# Finding the square that refutes an approximate density matrix: 4 electrons in 4 orbitals of the nitrite ion

The nitrite ion (NO₂⁻, SMILES O=N[O-], with its heavy atoms numbered from the left). Bond lengths in Å: O1–N, N–O3 1.27. We keep 4 electrons in 4 localized RHF/cc-pVDZ orbitals, and freeze the other 20. Filled in the mean field: 1 = σ(N–O3), 2 = π(N–O3). Empty: 3 = π*(O1–N–O3), 4 = σ*(N–O3).

H = Σ h_pq E_pq + ½ Σ (pq|rs) (E_pq E_rs − δ_qr E_ps), where E_pq = a†_p↑ a_q↑ + a†_p↓ a_q↓. It is defined by these rounded integrals, in units of 10 millihartree, with h_pq = h_qp and (pq|rs) = (qp|rs) = (rs|pq). Any others are zero.
h11 = −294, h22 = −206, h33 = −143, h44 = −157, h14 = 20, h23 = −16
(11|11) = 89, (11|22) = 62, (11|33) = 55, (11|44) = 78, (22|22) = 62, (22|33) = 46, (22|44) = 59, (33|33) = 57, (33|44) = 55, (44|44) = 75
(12|12) = 6, (13|13) = 2, (14|14) = 20, (23|23) = 12, (24|24) = 3, (34|34) = 3
(11|14) = −2, (11|23) = 3, (22|14) = −9, (22|23) = 11, (33|14) = 7, (33|23) = −6, (44|14) = −1, (44|23) = 2
(12|13) = −1, (12|24) = −2, (12|34) = −4, (13|24) = −2, (13|34) = 1, (14|23) = −12

Proved bounds are rounded outwards. Means, estimates and other approximate numbers below are rounded one at a time, so a list of them can miss its exact total in the last digit, and one that shows as zero may just be small.

Several common approximations to the lowest energy E of 4 electrons aren't the energy of any state, so they can fall below E. When one does, its one- and two-electron density matrices must give a negative mean to some operator that is really nonnegative. The aim is to find a simple one, a square |A|² = A†A, since the same squares are what a rigorous lower bound would need.

## A trial state

H is small enough to diagonalize numerically, so we use the ground state and its energy to choose a short trial state, allowing up to six configurations and 20 determinants in all. For an upper bound, mix these configurations, where |2↑↓0⟩ means a†_1↑ a†_1↓ a†_2↑ a†_3↓ acting on the vacuum, and so on:
φ1 = |2200⟩
φ2 = |↑↑↓↓⟩ − 2|↑↓↑↓⟩ + |↑↓↓↑⟩ + |↓↑↑↓⟩ − 2|↓↑↓↑⟩ + |↓↓↑↑⟩
φ3 = |0202⟩
φ4 = |2020⟩
φ5 = |2↑↓0⟩ − |2↓↑0⟩
φ6 = |↑20↓⟩ − |↓20↑⟩
The determinant |2200⟩ has the energy −2·294 − 2·206 + 89 + 62 + 4·62 − 2·6 = −613. By the Slater–Condon rules, the lower triangle of ⟨φi|H + 613|φj⟩ is
φ1: 0
φ2: −72, 2202
φ3: 20, −48, 254
φ4: 12, −48, 0, 101
φ5: 4, 108, 0, −30, 98
φ6: 4, 6, 6, 0, −40, 286
Take ψ = 200 φ1 + 7 φ2 − 14 φ3 − 26 φ4 − 23 φ5 − 6 φ6. Then ⟨ψ|H + 613|ψ⟩ = −251016 and ⟨ψ|ψ⟩ = 42590, so E ≤ −613 − 251016/42590 ≤ −618.89.

## Three approximations

For each excited configuration φk, let v be its matrix element with φ1, d its diagonal element in the matrix above, and s = ⟨φk|φk⟩. Second-order (Epstein–Nesbet) perturbation theory gives it the amplitude −v/d and lowers the energy by v²/d. Treating the excitations as independent solves each 2 × 2 problem with φ1 exactly, which lowers the energy by √((d/2s)² + v²/s) − d/2s. The coupled electron pair approximation CEPA(0) keeps the couplings between the excitations, and solves Σ_l K_kl t_l = −v_k, with K the excited configurations' block of the matrix above. Each excitation then lowers the energy by −v t. We confine all three methods to these configurations, which we picked from the single and double excitations of φ1 in the ground state.

| configuration | v | d | s | second order | independent | CEPA(0) t | −v t |
| --- | --- | --- | --- | --- | --- | --- | --- |
| φ2 | −72 | 2202 | 12 | 2.3542 | 2.3248 | 0.034789 | 2.5048 |
| φ3 | 20 | 254 | 1 | 1.5748 | 1.5652 | −0.071404 | 1.4281 |
| φ4 | 12 | 101 | 1 | 1.4257 | 1.4062 | −0.142671 | 1.7121 |
| φ5 | 4 | 98 | 2 | 0.1633 | 0.1627 | −0.136 | 0.5440 |
| φ6 | 4 | 286 | 2 | 0.0559 | 0.0559 | −0.032237 | 0.1289 |

The energies are about −618.57 from second-order perturbation theory, −618.51 from independent excitations and −619.32 from CEPA(0). Diagonalizing gives E ≈ −619.23 (computed, not proved), so one of them is too low. Consider CEPA(0).

## Its density matrices

The linear equations make ⟨u|H − E₁|u⟩ stationary, for u = φ1 + Σ t φ and E₁ the energy of φ1, and its value is then Σ v t. So the method's energy is Σ w ⟨u|H|u⟩ for these unnormalized vectors u and weights w, with the amplitudes rounded:
u1 = φ1 + 0.035 φ2 − 0.071 φ3 − 0.143 φ4 − 0.136 φ5 − 0.032 φ6, with w = 1
u2 = φ1, with w = −0.07923
The last weight makes Σ w ⟨u|u⟩ = 1. With these rounded amplitudes, taking the means of all one- and two-electron operators by the same rule gives the energy −619.32 and the occupations (1.973, 1.907, 0.093, 0.027), after rounding. Only φ1 has a negative weight. So a square can be negative only if it is smaller on u1 than on φ1, for their lengths.

## The search

Let P_pp = a_p↓ a_p↑ and P_pq = a_q↓ a_p↑ + a_p↓ a_q↑ remove singlet pairs, let R_pq = (√2 a_q↑ a_p↑, a_q↓ a_p↑ + a_q↑ a_p↓, √2 a_q↓ a_p↓) remove a triplet pair, and let S_pq = ½ a_p† σ a_q, with σ the Pauli matrices. Write P12 for P_pq with p = 1 and q = 2, and so on, and sum a vector's square over its components. Squares of the P and R make up the D condition, those of their adjoints the Q condition, and those of the E and S the G condition. In each of the six types P, R, P†, R†, E and S, start from an operator A that annihilates φ1, and an operator B that takes φ1, or another configuration, to the same place as A takes an excited configuration. The mean of |A + cB|² is least at c = −⟨A†B⟩/⟨B†B⟩, where it is ⟨A†A⟩ − ⟨A†B⟩²/⟨B†B⟩. To find such pairs, compute these means for every A that annihilates φ1 and every B of its type that doesn't, apart from the E_pp and S_pp.

Of the 38 pairs with |⟨A†B⟩| > 0.02 and ⟨B†B⟩ > 0.1, the table has the eight with the largest ⟨A†B⟩²/⟨B†B⟩, taking at most two of each type.

| A | B | ⟨A†A⟩ | ⟨A†B⟩ | ⟨B†B⟩ | least mean |
| --- | --- | --- | --- | --- | --- |
| P13 | P12 | 0.0779 | −0.2331 | 1.9026 | 0.0493 |
| P23 | P22 | 0.0960 | −0.2787 | 0.9279 | 0.0123 |
| R13 | R12 | 0.26307 | −0.71275 | 5.64909 | 0.1731 |
| P23† | P33† | 0.0960 | 0.2787 | 0.9279 | 0.0123 |
| R24† | R34† | 0.26307 | 0.71275 | 5.64909 | 0.1731 |
| E21 | E31 | 0.09994 | 0.23982 | 1.88058 | 0.0694 |
| E23 | E32 | 0.1369 | −0.2860 | 1.9518 | 0.0950 |
| S23 | S32 | 0.0325 | 0.2145 | 1.3936 | −0.0005 |

An operator can take part in several excitations, and then it needs a partner for each. So in each type, take up to ten operators from the leading pairs, and try every set of two to four of them that has an A and a B and is connected by means above 0.02 in size. The best set is the one whose matrix of means ⟨X†Y⟩ has the lowest eigenvalue, after a penalty for each extra operator. Of the 70 sets tried, here is the best in each type, unless it has only two operators, with the lower triangle of its matrix of means.

For removing a singlet pair:
P33: 0.0204
P23: 0.0389, 0.0960
P22: −0.1430, −0.2787, 0.9279
Before rounding, its lowest eigenvalue is about −0.0026.

For adding a singlet pair:
P22†: 0.0204
P23†: −0.0389, 0.0960
P33†: −0.1430, 0.2787, 0.9279
Before rounding, its lowest eigenvalue is about −0.0026.

For moving an electron:
E21: 0.0999
E34: 0.0362, 0.0342
E31: 0.2398, −0.0880, 1.8806
Before rounding, its lowest eigenvalue is about −0.0016.

For moving an electron with a spin matrix:
S23: 0.0325
S32: 0.2145, 1.3936
S41: −0.0525, −0.0112, 1.4692
Before rounding, its lowest eigenvalue is about −0.0022.

## A negative square

Among the best sets of each type, the most negative eigenvalue is about −0.0026, and comes from removing a singlet pair. Rounding its eigenvector gives the square
|P33 + 0.26 P23 + 0.23 P22|²
Its matrix elements ⟨u|·|u⟩ in u1 and u2 are about 0.00133 and 0.05290. With their weights these add up to about −0.00286, and exact arithmetic confirms that the sum is negative. In ψ, which is a real state, the same square has the mean 0.00254.

## Result

So it is proved that no state, pure or mixed, has these density matrices: they break the D condition. The lowest eigenvalues of the whole D, Q and G matrices, in these operators, are about −0.0026, −0.0026 and −0.0081. Imposing all three conditions and minimizing gives a lower bound of about −619.41 (computed, not proved), which is 0.09 below the approximate energy. So these squares rule out the method's density matrices, but this bound doesn't rule out its energy.

# The same method for two C–H σ bonds and one C–O σ bond of methoxyamine with its C–O bond stretched to 1.65 Å

Methoxyamine (CH₅NO, SMILES CON), with its C–O bond stretched from 1.41 to 1.65 Å. Bond lengths in Å: C–H5, C–H6 1.09. We keep 6 electrons in 6 localized RHF/def2-SVP orbitals, and freeze the other 20. Filled in the mean field: 1 = σ(C–O), 2 = σ(C–H5), 3 = σ(C–H6). Empty: 4 = σ*(C–O), 5 = σ*(C–H5), 6 = σ*(C–H6). Only the repulsion integrals that round to at least 30 millihartree in size are kept, and the mean field of the others is included in h.

H = Σ h_pq E_pq + ½ Σ (pq|rs) (E_pq E_rs − δ_qr E_ps), where E_pq = a†_p↑ a_q↑ + a†_p↓ a_q↓. It is defined by these rounded integrals, in units of 5 millihartree, with h_pq = h_qp and (pq|rs) = (qp|rs) = (rs|pq). Any others are zero.
h11 = −583, h22 = −584, h33 = −584, h44 = −486, h55 = −412, h66 = −412, h12 = −15, h13 = −15, h14 = −52, h23 = −22, h24 = −13, h25 = −66, h26 = −11, h34 = −13, h35 = −11, h36 = −66, h45 = −3, h46 = −3, h56 = −2
(11|11) = 147, (11|22) = 71, (11|33) = 71, (11|44) = 123, (11|55) = 72, (11|66) = 72, (22|22) = 141, (22|33) = 82, (22|44) = 86, (22|55) = 127, (22|66) = 83, (33|33) = 141, (33|44) = 86, (33|55) = 83, (33|66) = 127, (44|44) = 122, (44|55) = 86, (44|66) = 86, (55|55) = 125, (55|66) = 84, (66|66) = 125
(14|14) = 35, (25|25) = 30, (36|36) = 30
(11|14) = −22, (11|24) = 7, (11|25) = 14, (11|34) = 7, (11|36) = 14, (22|14) = 18, (22|35) = 6, (22|36) = 19, (33|14) = 18, (33|25) = 19, (33|26) = 6, (44|25) = 20, (44|36) = 20, (55|14) = 18, (55|36) = 20, (66|14) = 18, (66|25) = 20
(14|25) = 7, (14|36) = 7, (25|36) = 8

Several common approximations to the lowest energy E of 6 electrons aren't the energy of any state, so they can fall below E.

## A trial state

H is small enough to diagonalize numerically, so we use the ground state and its energy to choose a short trial state, allowing up to six configurations and 20 determinants in all. For an upper bound, mix these configurations, where |↑2↑↓0↓⟩ means a†_1↑ a†_2↑ a†_2↓ a†_3↑ a†_4↓ a†_6↓ acting on the vacuum, and so on:
φ1 = |222000⟩
φ2 = |220002⟩ + |202020⟩
φ3 = |022200⟩
φ4 = |↑2↑↓0↓⟩ − |↑2↓↓0↑⟩ − |↓2↑↑0↓⟩ + |↓2↓↑0↑⟩ + |↑↑2↓↓0⟩ − |↑↓2↓↑0⟩ − |↓↑2↑↓0⟩ + |↓↓2↑↑0⟩
φ5 = |2↑↑0↓↓⟩ − |2↑↓0↓↑⟩ − |2↓↑0↑↓⟩ + |2↓↓0↑↑⟩
φ6 = |↑22↓00⟩ − |↓22↑00⟩
The determinant |222000⟩ has the energy −2·583 − 2·584 − 2·584 + 147 + 141 + 141 + 4·71 + 4·71 + 4·82 = −2177. By the Slater–Condon rules, the lower triangle of ⟨φi|H + 2177|φj⟩ is
φ1: 0
φ2: 60, 672
φ3: 35, 0, 289
φ4: −56, −56, −56, 3000
φ5: −32, −64, 0, 112, 1536
φ6: −4, 0, 40, −48, 0, 336
Take ψ = 200 φ1 − 17 φ2 − 24 φ3 + 3 φ4 + 3 φ5 + 5 φ6. Then ⟨ψ|H + 2177|ψ⟩ = −436424 and ⟨ψ|ψ⟩ = 41312, so E ≤ −2177 − 436424/41312 ≤ −2187.56.

## Three approximations

| configuration | v | d | s | second order | independent | CEPA(0) t | −v t |
| --- | --- | --- | --- | --- | --- | --- | --- |
| φ2 | 60 | 672 | 2 | 5.357 | 5.274 | −0.08653 | 5.192 |
| φ3 | 35 | 289 | 1 | 4.239 | 4.178 | −0.12222 | 4.278 |
| φ4 | −56 | 3000 | 8 | 1.045 | 1.042 | 0.01462 | 0.819 |
| φ5 | −32 | 1536 | 4 | 0.667 | 0.666 | 0.01616 | 0.517 |
| φ6 | −4 | 336 | 2 | 0.048 | 0.048 | 0.0285 | 0.114 |

The energies are about −2188.36 from second-order perturbation theory, −2188.21 from independent excitations and −2187.92 from CEPA(0). Diagonalizing gives E ≈ −2188.01 (computed, not proved), so two of them are too low. Consider independent excitations.

## Its density matrices

For u = φ1 + t φk, and E₁ the energy of φ1, ⟨u|H − E₁|u⟩ is 2tv + t²d. Dividing by ⟨u|u⟩ and minimizing solves the 2 × 2 problem. So the method's energy is Σ w ⟨u|H|u⟩ for these unnormalized vectors u and weights w, with the amplitudes rounded:
u1 = φ1 − 0.088 φ2, with w = 1/1.015488
u2 = φ1 − 0.119 φ3, with w = 1/1.014161
u3 = φ1 + 0.019 φ4, with w = 1/1.002888
u4 = φ1 + 0.021 φ5, with w = 1/1.001764
u5 = φ1 + 0.012 φ6, with w = 1/1.000288
u6 = φ1, with w = −4
With these rounded amplitudes, taking the means of all one- and two-electron operators by the same rule gives the energy −2188.21 and the occupations (1.969, 1.982, 1.982, 0.031, 0.018, 0.018), after rounding. Only φ1 has a negative weight. So a square can be negative only if it is smaller on the other vectors, taken together, than on φ1, for their lengths.

## The search

Of the 56 pairs with |⟨A†B⟩| > 0.02 and ⟨B†B⟩ > 0.1, the table has the eight with the largest ⟨A†B⟩²/⟨B†B⟩, taking at most two of each type.

| A | B | ⟨A†A⟩ | ⟨A†B⟩ | ⟨B†B⟩ | least mean |
| --- | --- | --- | --- | --- | --- |
| P44 | P11 | 0.0140 | −0.1173 | 0.9829 | 0.0000 |
| P55 | P22 | 0.0076 | −0.0867 | 0.9892 | 0.0000 |
| P11† | P44† | 0.0140 | −0.1173 | 0.9829 | 0.0000 |
| P22† | P55† | 0.0076 | −0.0867 | 0.9892 | 0.0000 |
| E14 | E41 | 0.03426 | −0.23468 | 1.97207 | 0.0063 |
| E25 | E52 | 0.02165 | −0.17332 | 1.98475 | 0.0065 |
| S14 | S41 | 0.0209 | 0.1760 | 1.4743 | −0.0001 |
| S25 | S52 | 0.01144 | 0.12999 | 1.48376 | 0.0001 |

Of the 73 sets tried, here is the best in each type, unless it has only two operators, with the lower triangle of its matrix of means.

For removing a triplet pair:
R24: 0.0911
R45: 0.0000, 0.0022
R12: −0.0720, −0.1137, 5.8535
Before rounding, its lowest eigenvalue is about −0.0001.

For adding a triplet pair:
R12†: 0.0022
R15†: 0.0000, 0.0911
R45†: −0.1137, −0.0720, 5.8535
Before rounding, its lowest eigenvalue is about −0.0001.

For moving an electron:
E14: 0.0343
E25: 0.0000, 0.0217
E41: −0.2347, −0.0758, 1.9721
E52: −0.0758, −0.1733, 0.0000, 1.9847
Before rounding, its lowest eigenvalue is about −0.0119.

## A negative square

Among the best sets of each type, the most negative eigenvalue is about −0.0119, and comes from moving an electron. Rounding its eigenvector gives the square
|E14 + E25 + 0.16 E41 + 0.12 E52|²
Its matrix elements ⟨u|·|u⟩ in u1, u2, u3, u4, u5 and u6 are about 0.05426, 0.03257, 0.04634, 0.08367, 0.08060 and 0.08000. With their weights these add up to about −0.02415, and exact arithmetic confirms that the sum is negative. In ψ, which is a real state, the same square has the mean 0.01178.

## Result

So it is proved that no state, pure or mixed, has these density matrices: they break the G condition. The lowest eigenvalues of the whole D, Q and G matrices, in these operators, are about −0.0012, −0.0012 and −0.0340. Imposing all three conditions and minimizing gives a lower bound of about −2188.15 (computed, not proved), which rules out the approximate energy too, by 0.06.

# The same method for two C–H σ bonds and one C–O σ bond of methoxyamine with its C–O bond stretched to 2.00 Å

Methoxyamine (CH₅NO, SMILES CON), with its C–O bond stretched from 1.41 to 2.00 Å. Bond lengths in Å: C–H5, C–H6 1.09. We keep 6 electrons in 6 localized RHF/def2-SVP orbitals, and freeze the other 20. Filled in the mean field: 1 = σ(C–O), 2 = σ(C–H5), 3 = σ(C–H6). Empty: 4 = σ*(C–O), 5 = σ*(C–H5), 6 = σ*(C–H6). Only the repulsion integrals that round to at least 30 millihartree in size are kept, and the mean field of the others is included in h.

H = Σ h_pq E_pq + ½ Σ (pq|rs) (E_pq E_rs − δ_qr E_ps), where E_pq = a†_p↑ a_q↑ + a†_p↓ a_q↓. It is defined by these rounded integrals, in units of 5 millihartree, with h_pq = h_qp and (pq|rs) = (qp|rs) = (rs|pq). Any others are zero.
h11 = −487, h22 = −574, h33 = −574, h44 = −473, h55 = −398, h66 = −398, h12 = −9, h13 = −9, h14 = −62, h23 = −23, h25 = −60, h26 = −12, h35 = −12, h36 = −60, h45 = −8, h46 = −8, h56 = −2
(11|11) = 124, (11|22) = 63, (11|33) = 63, (11|44) = 104, (11|55) = 63, (11|66) = 63, (22|22) = 141, (22|33) = 82, (22|44) = 83, (22|55) = 127, (22|66) = 82, (33|33) = 141, (33|44) = 83, (33|55) = 82, (33|66) = 127, (44|44) = 110, (44|55) = 83, (44|66) = 83, (55|55) = 125, (55|66) = 82, (66|66) = 125
(14|14) = 35, (25|25) = 30, (36|36) = 30
(11|14) = −22, (11|25) = 11, (11|36) = 11, (22|14) = 21, (22|35) = 6, (22|36) = 19, (33|14) = 21, (33|25) = 19, (33|26) = 6, (44|25) = 19, (44|36) = 19, (55|14) = 21, (55|36) = 19, (66|14) = 21, (66|25) = 19
(14|25) = 7, (14|36) = 7, (25|36) = 8

Several common approximations to the lowest energy E of 6 electrons aren't the energy of any state, so they can fall below E.

## A trial state

H is small enough to diagonalize numerically, so we use the ground state and its energy to choose a short trial state, allowing up to six configurations and 20 determinants in all. For an upper bound, mix these configurations, where |↑↑2↓↓0⟩ means a†_1↑ a†_2↑ a†_3↑ a†_3↓ a†_4↓ a†_5↓ acting on the vacuum, and so on:
φ1 = |222000⟩
φ2 = |022200⟩
φ3 = |220002⟩ + |202020⟩
φ4 = |↑2↑↓0↓⟩ − |↑2↓↓0↑⟩ − |↓2↑↑0↓⟩ + |↓2↓↑0↑⟩ + |↑↑2↓↓0⟩ − |↑↓2↓↑0⟩ − |↓↑2↑↓0⟩ + |↓↓2↑↑0⟩
φ5 = |2↑↑0↓↓⟩ − |2↑↓0↓↑⟩ − |2↓↑0↑↓⟩ + |2↓↓0↑↑⟩
φ6 = |↑22↓00⟩ − |↓22↑00⟩
The determinant |222000⟩ has the energy −2·487 − 2·574 − 2·574 + 124 + 141 + 141 + 4·63 + 4·63 + 4·82 = −2032. By the Slater–Condon rules, the lower triangle of ⟨φi|H + 2032|φj⟩ is
φ1: 0
φ2: 35, 174
φ3: 60, 0, 672
φ4: −56, −56, −56, 2536
φ5: −32, 0, −64, 112, 1536
φ6: 0, 44, 0, −64, 0, 218
Take ψ = 200 φ1 − 38 φ2 − 17 φ3 + 3 φ4 + 3 φ5 + 8 φ6. Then ⟨ψ|H + 2032|ψ⟩ = −552336 and ⟨ψ|ψ⟩ = 42258, so E ≤ −2032 − 552336/42258 ≤ −2045.07.

## Three approximations

| configuration | v | d | s | second order | independent | CEPA(0) t | −v t |
| --- | --- | --- | --- | --- | --- | --- | --- |
| φ2 | 35 | 174 | 1 | 7.040 | 6.776 | −0.20778 | 7.272 |
| φ3 | 60 | 672 | 2 | 5.357 | 5.274 | −0.08642 | 5.185 |
| φ4 | −56 | 2536 | 8 | 1.237 | 1.232 | 0.01605 | 0.899 |
| φ5 | −32 | 1536 | 4 | 0.667 | 0.666 | 0.01606 | 0.514 |
| φ6 | 0 | 218 | 2 | 0.000 | 0.000 | 0.047 | 0.000 |

The energies are about −2046.30 from second-order perturbation theory, −2045.95 from independent excitations and −2045.87 from CEPA(0). Diagonalizing gives E ≈ −2045.76 (computed, not proved), so all three are too low. Consider CEPA(0).

## Its density matrices

The linear equations make ⟨u|H − E₁|u⟩ stationary, for u = φ1 + Σ t φ and E₁ the energy of φ1, and its value is then Σ v t. So the method's energy is Σ w ⟨u|H|u⟩ for these unnormalized vectors u and weights w, with the amplitudes rounded:
u1 = φ1 − 0.208 φ2 − 0.086 φ3 + 0.016 φ4 + 0.016 φ5 + 0.047 φ6, with w = 1
u2 = φ1, with w = −0.065546
With these rounded amplitudes, taking the means of all one- and two-electron operators by the same rule gives the energy −2045.87 and the occupations (1.907, 1.983, 1.983, 0.093, 0.017, 0.017), after rounding. Only φ1 has a negative weight. So a square can be negative only if it is smaller on u1 than on φ1, for their lengths.

## The search

Of the 60 pairs with |⟨A†B⟩| > 0.02 and ⟨B†B⟩ > 0.1, the table has the eight with the largest ⟨A†B⟩²/⟨B†B⟩, taking at most two of each type.

| A | B | ⟨A†A⟩ | ⟨A†B⟩ | ⟨B†B⟩ | least mean |
| --- | --- | --- | --- | --- | --- |
| P14 | P11 | 0.0129 | 0.0940 | 0.9503 | 0.0036 |
| P44 | P11 | 0.04326 | −0.20800 | 0.95027 | −0.0023 |
| P11† | P44† | 0.04326 | −0.20800 | 0.95027 | −0.0023 |
| P14† | P44† | 0.0129 | −0.0940 | 0.9503 | 0.0036 |
| E14 | E41 | 0.09946 | −0.41600 | 1.91347 | 0.0090 |
| E25 | E52 | 0.0189 | −0.1720 | 1.9852 | 0.0040 |
| S14 | S41 | 0.0649 | 0.3120 | 1.4254 | −0.0034 |
| S25 | S52 | 0.0111 | 0.1290 | 1.4858 | −0.0001 |

Of the 75 sets tried, here is the best in each type, unless it has only two operators, with the lower triangle of its matrix of means.

For moving an electron:
E25: 0.0189
E36: 0.0131, 0.0189
E52: −0.1720, −0.0640, 1.9852
E63: −0.0640, −0.1720, 0.0131, 1.9852
Before rounding, its lowest eigenvalue is about −0.0001.

## A negative square

Among the best sets of each type, the most negative eigenvalue is about −0.0032, and comes from moving an electron with a spin matrix. Rounding its eigenvector gives the square
|S14 − 0.22 S41|²
Its matrix elements ⟨u|·|u⟩ in u1 and u2 are about 0.001364 and 0.072600. With their weights these add up to about −0.00339, and exact arithmetic confirms that the sum is negative. In ψ, which is a real state, the same square has the mean 0.00233.

## Result

So it is proved that no state, pure or mixed, has these density matrices: they break the G condition. The lowest eigenvalues of the whole D, Q and G matrices, in these operators, are about −0.0023, −0.0023 and −0.0042. Imposing all three conditions and minimizing gives a lower bound of about −2045.92 (computed, not proved), which is 0.05 below the approximate energy. So these squares rule out the method's density matrices, but this bound doesn't rule out its energy.

# The same method for two C–H σ bonds and one C–O σ bond of methoxyamine with its C–O bond stretched to 3.00 Å

Methoxyamine (CH₅NO, SMILES CON), with its C–O bond stretched from 1.41 to 3.00 Å. Bond lengths in Å: C–H5, C–H6 1.09. We keep 6 electrons in 6 localized RHF/def2-SVP orbitals, and freeze the other 20. Filled in the mean field: 1 = σ(C–O), 2 = σ(C–H5), 3 = σ(C–H6). Empty: 4 = σ*(C–O), 5 = σ*(C–H5), 6 = σ*(C–H6). Only the repulsion integrals that round to at least 30 millihartree in size are kept, and the mean field of the others is included in h.

H = Σ h_pq E_pq + ½ Σ (pq|rs) (E_pq E_rs − δ_qr E_ps), where E_pq = a†_p↑ a_q↑ + a†_p↓ a_q↓. It is defined by these rounded integrals, in units of 5 millihartree, with h_pq = h_qp and (pq|rs) = (qp|rs) = (rs|pq). Any others are zero.
h11 = −366, h22 = −551, h33 = −551, h44 = −428, h55 = −374, h66 = −374, h12 = −2, h13 = −2, h14 = −78, h23 = −23, h25 = −51, h26 = −12, h35 = −12, h36 = −51, h45 = −13, h46 = −13, h56 = −3
(11|11) = 98, (11|22) = 50, (11|33) = 50, (11|44) = 79, (11|55) = 49, (11|66) = 49, (22|22) = 141, (22|33) = 82, (22|44) = 77, (22|55) = 127, (22|66) = 82, (33|33) = 141, (33|44) = 77, (33|55) = 82, (33|66) = 127, (44|44) = 90, (44|55) = 75, (44|66) = 75, (55|55) = 125, (55|66) = 81, (66|66) = 125
(14|14) = 36, (25|25) = 30, (36|36) = 30
(11|14) = −25, (11|25) = 7, (11|36) = 7, (22|14) = 26, (22|35) = 6, (22|36) = 18, (33|14) = 26, (33|25) = 18, (33|26) = 6, (44|14) = 6, (44|25) = 17, (44|36) = 17, (55|14) = 24, (55|36) = 19, (66|14) = 24, (66|25) = 19
(14|25) = 8, (14|36) = 8, (25|36) = 8

Several common approximations to the lowest energy E of 6 electrons aren't the energy of any state, so they can fall below E.

## A trial state

H is small enough to diagonalize numerically, so we use the ground state and its energy to choose a short trial state, allowing up to six configurations and 20 determinants in all. For an upper bound, mix these configurations, where |↑22↓00⟩ means a†_1↑ a†_2↑ a†_2↓ a†_3↑ a†_3↓ a†_4↓ acting on the vacuum, and so on:
φ1 = |222000⟩
φ2 = |022200⟩
φ3 = |220002⟩ + |202020⟩
φ4 = |↑22↓00⟩ − |↓22↑00⟩
φ5 = |↑2↑↓0↓⟩ − |↑2↓↓0↑⟩ − |↓2↑↑0↓⟩ + |↓2↓↑0↑⟩ + |↑↑2↓↓0⟩ − |↑↓2↓↑0⟩ − |↓↑2↑↓0⟩ + |↓↓2↑↑0⟩
φ6 = |022↑↓0⟩ − |022↓↑0⟩ + |022↑0↓⟩ − |022↓0↑⟩
The determinant |222000⟩ has the energy −2·366 − 2·551 − 2·551 + 98 + 141 + 141 + 4·50 + 4·50 + 4·82 = −1828. By the Slater–Condon rules, the lower triangle of ⟨φi|H + 1828|φj⟩ is
φ1: 0
φ2: 36, 84
φ3: 60, 0, 668
φ4: 2, 64, 0, 126
φ5: −64, −64, −64, −72, 2152
φ6: 0, −52, 0, 0, −8, 800
Take ψ = 200 φ1 − 88 φ2 − 17 φ3 + 32 φ4 + 4 φ5 − 5 φ6. Then ⟨ψ|H + 1828|ψ⟩ = −1095556 and ⟨ψ|ψ⟩ = 50598, so E ≤ −1828 − 1095556/50598 ≤ −1849.65.

## Three approximations

| configuration | v | d | s | second order | independent | CEPA(0) t | −v t |
| --- | --- | --- | --- | --- | --- | --- | --- |
| φ2 | 36 | 84 | 1 | 15.43 | 13.32 | −0.717 | 25.81 |
| φ3 | 60 | 668 | 2 | 5.39 | 5.30 | −0.0881 | 5.29 |
| φ4 | 2 | 126 | 2 | 0.03 | 0.03 | 0.358 | −0.72 |
| φ5 | −64 | 2152 | 8 | 1.90 | 1.89 | 0.0176 | 1.13 |
| φ6 | 0 | 800 | 4 | 0.00 | 0.00 | −0.046 | 0.00 |

The energies are about −1850.75 from second-order perturbation theory, −1848.54 from independent excitations and −1859.51 from CEPA(0). Diagonalizing gives E ≈ −1852.46 (computed, not proved), so one of them is too low. Consider CEPA(0).

## Its density matrices

The linear equations make ⟨u|H − E₁|u⟩ stationary, for u = φ1 + Σ t φ and E₁ the energy of φ1, and its value is then Σ v t. So the method's energy is Σ w ⟨u|H|u⟩ for these unnormalized vectors u and weights w, with the amplitudes rounded:
u1 = φ1 − 0.717 φ2 − 0.088 φ3 + 0.358 φ4 + 0.018 φ5 − 0.046 φ6, with w = 1
u2 = φ1, with w = −0.796961
With these rounded amplitudes, taking the means of all one- and two-electron operators by the same rule gives the energy −1859.51 and the occupations (0.696, 1.983, 1.983, 1.296, 0.021, 0.021), after rounding. Only φ1 has a negative weight. So a square can be negative only if it is smaller on u1 than on φ1, for their lengths.

## The search

Of the 114 pairs with |⟨A†B⟩| > 0.02 and ⟨B†B⟩ > 0.1, the table has the eight with the largest ⟨A†B⟩²/⟨B†B⟩, taking at most two of each type.

| A | B | ⟨A†A⟩ | ⟨A†B⟩ | ⟨B†B⟩ | least mean |
| --- | --- | --- | --- | --- | --- |
| P14 | P11 | 0.51784 | 0.71600 | 0.21853 | −1.8281 |
| P44 | P11 | 0.51409 | −0.71700 | 0.21853 | −1.8384 |
| R24 | R12 | 3.88474 | −0.60788 | 2.03951 | 3.7036 |
| R34 | R13 | 3.88474 | −0.60788 | 2.03951 | 3.7036 |
| P11† | P44† | 0.522553 | −0.717000 | 0.218527 | −1.8300 |
| P14† | P44† | 0.526304 | −0.716000 | 0.218527 | −1.8197 |
| E14 | E41 | 1.5545 | −1.4340 | 0.9549 | −0.5990 |
| S14 | S41 | 0.77748 | 1.07550 | 0.32779 | −2.7513 |

Of the 321 sets tried, here is the best in each type, unless it has only two operators, with the lower triangle of its matrix of means.

For removing a triplet pair:
R24: 3.8847
R25: 0.1979, 0.0127
R45: 0.0387, 0.0000, 0.0019
R12: −0.6079, 0.0988, −0.1080, 2.0395
Before rounding, its lowest eigenvalue is about −0.0098.

## A negative square

Among the best sets of each type, the most negative eigenvalue is about −0.5461, and comes from moving an electron with a spin matrix. Rounding its eigenvector gives the square
|−0.81 S14 + S41|²
Its matrix elements ⟨u|·|u⟩ in u1 and u2 are about 0.29103 and 1.50000. With their weights these add up to about −0.90441, and exact arithmetic confirms that the sum is negative. In ψ, which is a real state, the same square has the mean 0.50930.

## Result

So it is proved that no state, pure or mixed, has these density matrices: they break the G condition. The lowest eigenvalues of the whole D, Q and G matrices, in these operators, are about −0.4699, −0.4696 and −1.0412. Imposing all three conditions and minimizing gives a lower bound of about −1852.72 (computed, not proved), which rules out the approximate energy too, by 6.79.